A correlation in the Ising antiferromagnet on the honeycomb lattice

The infinite honeycomb lattice has sites A and B in each cell (x,y). The bonds are A–B, A–B(−1,0), A–B(0,−1) and their translates, where a bare letter means cell 0. Each site has a spin + or −, and δᵢⱼ is 1 for equal spins and 0 otherwise. The Boltzmann weight has a factor (1/3)^δᵢⱼ for each bond. Up to a shift of the energy's zero, that is H = −ΣJσᵢσⱼ with βJ = −0.549. Bound ⟨δᵢⱼ⟩ on sites A and B(−1,0), averaged over the lattice's symmetries, in any periodic Gibbs state.

Bounds are rounded outwards (lower ones down, upper ones up), and the gaps between them come from the printed numbers.

Averaging over lattice symmetries and reversing all spins keeps a state Gibbs. In a Gibbs state any finite set of free sites has Boltzmann probabilities given its boundary (the Dobrushin–Lanford–Ruelle equations), but the boundary's distribution is unknown. So any quantity's average lies between its least and greatest conditional mean, and terms that average to zero by symmetry may be added to it first. The tables give these conditional means, with one boundary state for each distinct row of means, and in each ⟨X⟩ is the wanted average.

Let site 0 = A be free, with the boundary 1 = B, 2 = B(−1,0), 3 = B(0,−1). Take X = (δ₀₁ + δ₀₂ + δ₀₃)/3.
boundary | odds +:− | X
+++ | 1:27 | 1/28
++− | 1:3 | 5/12
X is least at +++, so ⟨X⟩ ≥ 1/28. X is greatest at ++−, so ⟨X⟩ ≤ 5/12.

Let sites 0 = B(−1,0) and 1 = A be free, with the boundary 2 = A(−1,0), 3 = A(−1,1), 4 = B, 5 = B(0,−1). Take X = δ₀₁ and Y = (δ₀₂ + δ₀₃ + δ₁₄ + δ₁₅)/4. By symmetry ⟨X⟩ = ⟨Y⟩.
boundary | odds ++:+−:−+:−− | X | Y | X + (2/3)(X − Y) | X − (5/9)(X − Y)
++++ | 1:27:27:81 | 41/68 | 7/34 | 0.868 | 0.382
+++− | 1:3:27:9 | 1/4 | 3/10 | 0.217 | 0.278
++−− | 3:1:81:3 | 3/44 | 1/22 | 1/12 | 0.056
+−+− | 1:3:3:1 | 1/4 | 1/2 | 1/12 | 7/18
X + (2/3)(X − Y) is least at ++−− and +−+−, so ⟨X⟩ ≥ 1/12. X − (5/9)(X − Y) is greatest at +−+−, so ⟨X⟩ ≤ 7/18.

Let sites 0 = B(0,−1), 1 = A(1,−1) and 2 = A be free, with the boundary 3 = A(0,−1), 4 = B(1,−1), 5 = B(1,−2), 6 = B, 7 = B(−1,0). Take X = (δ₀₁ + δ₀₂)/2, Y = (δ₀₃ + δ₁₄ + δ₁₅ + δ₂₆ + δ₂₇)/5 and V = δ₀₃. By symmetry ⟨X⟩ = ⟨Y⟩ and ⟨X⟩ = ⟨V⟩.
boundary | odds +++:++−:+−+:+−−:−++:−+−:−−+:−−− | X | Y | V | X + (5/7)(X − Y) + (9/14)(X − V) | X − (2/5)(X − Y) + (1/5)(X − V)
+++++ | 1:27:27:729:27:81:81:243 | 11/38 | 83/380 | 49/76 | 0.112 | 0.190
++++− | 1:3:27:81:27:9:81:27 | 11/32 | 7/20 | 7/16 | 0.279 | 0.328
+++−− | 3:1:81:27:81:3:243:9 | 11/28 | 23/140 | 1/4 | 0.648 | 33/100
++−+− | 1:3:3:9:27:9:9:3 | 1/4 | 9/20 | 1/4 | 3/28 | 33/100
++−−− | 3:1:9:3:81:3:27:1 | 3/16 | 1/4 | 1/8 | 0.183 | 0.225
+−−−− | 27:9:9:3:729:27:27:1 | 1/13 | 1/20 | 3/52 | 0.109 | 0.070
X + (5/7)(X − Y) + (9/14)(X − V) is least at ++−+−, so ⟨X⟩ ≥ 3/28. X − (2/5)(X − Y) + (1/5)(X − V) is greatest at +++−− and ++−+−, so ⟨X⟩ ≤ 33/100.

Using every such identity gives a linear program for the boundary states' probabilities. Each row below adds one set of free sites, which replaces any that it contains. Gaps are relative to |⟨δᵢⱼ⟩ − 1/2|, the distance from random states, which is 0.284 at the Monte Carlo estimate ⟨δᵢⱼ⟩ ≈ 0.216.
region added | unknowns | ⟨δᵢⱼ⟩ ≥ | ⟨δᵢⱼ⟩ ≤ | gap | time
each single site | 2 | 0.035 | 0.417 | 135% | <0.01 s
B(−1,0), A | 5 | 0.083 | 0.387 | 107% | <0.01 s
B(0,−1), A(1,−1), A | 10 | 0.108 | 0.329 | 78% | 0.02 s
A, B, A(1,0), A(0,1) | 10 | 0.108 | 0.322 | 75% | 0.01 s
B(0,−1), A(1,−1), A, B, A(1,0) | 30 | 0.126 | 0.301 | 62% | 0.06 s
B(0,−1), A(1,−1), B(1,−1), A, B, A(1,0) | 18 | 0.126 | 0.301 | 62% | 0.03 s
B(0,−1), A(1,−1), B(1,−1), A, B, A(1,0), A(0,1) | 36 | 0.150 | 0.281 | 46% | 0.1 s
B(1,−2), B(0,−1), A(1,−1), B(1,−1), A, B, A(1,0), A(0,1) | 44 | 0.156 | 0.279 | 43% | 0.2 s
B(0,−1), A(1,−1), B(1,−1), A, B, A(1,0), A(0,1), B(0,1), A(1,1) | 172 | 0.164 | 0.268 | 37% | 6 s
B(0,−1), A(1,−1), B(1,−1), A, B, A(1,0), B(1,0), A(0,1), B(0,1), A(1,1) | 88 | 0.164 | 0.268 | 37% | 2 s

In row 7, the range is [0.102, 0.341] from one region and its own symmetries alone, the same with identities between single sites and [0.150, 0.282] with those between pairs. With the weight (1/3)^(δᵢⱼ) changed to w^(δᵢⱼ), row 7 gives [0.005, 0.215] at w = 1/8, [0.027, 0.238] at w = 1/5, [0.313, 0.341] at w = 1/2 and [0.398, 0.402] at w = 2/3.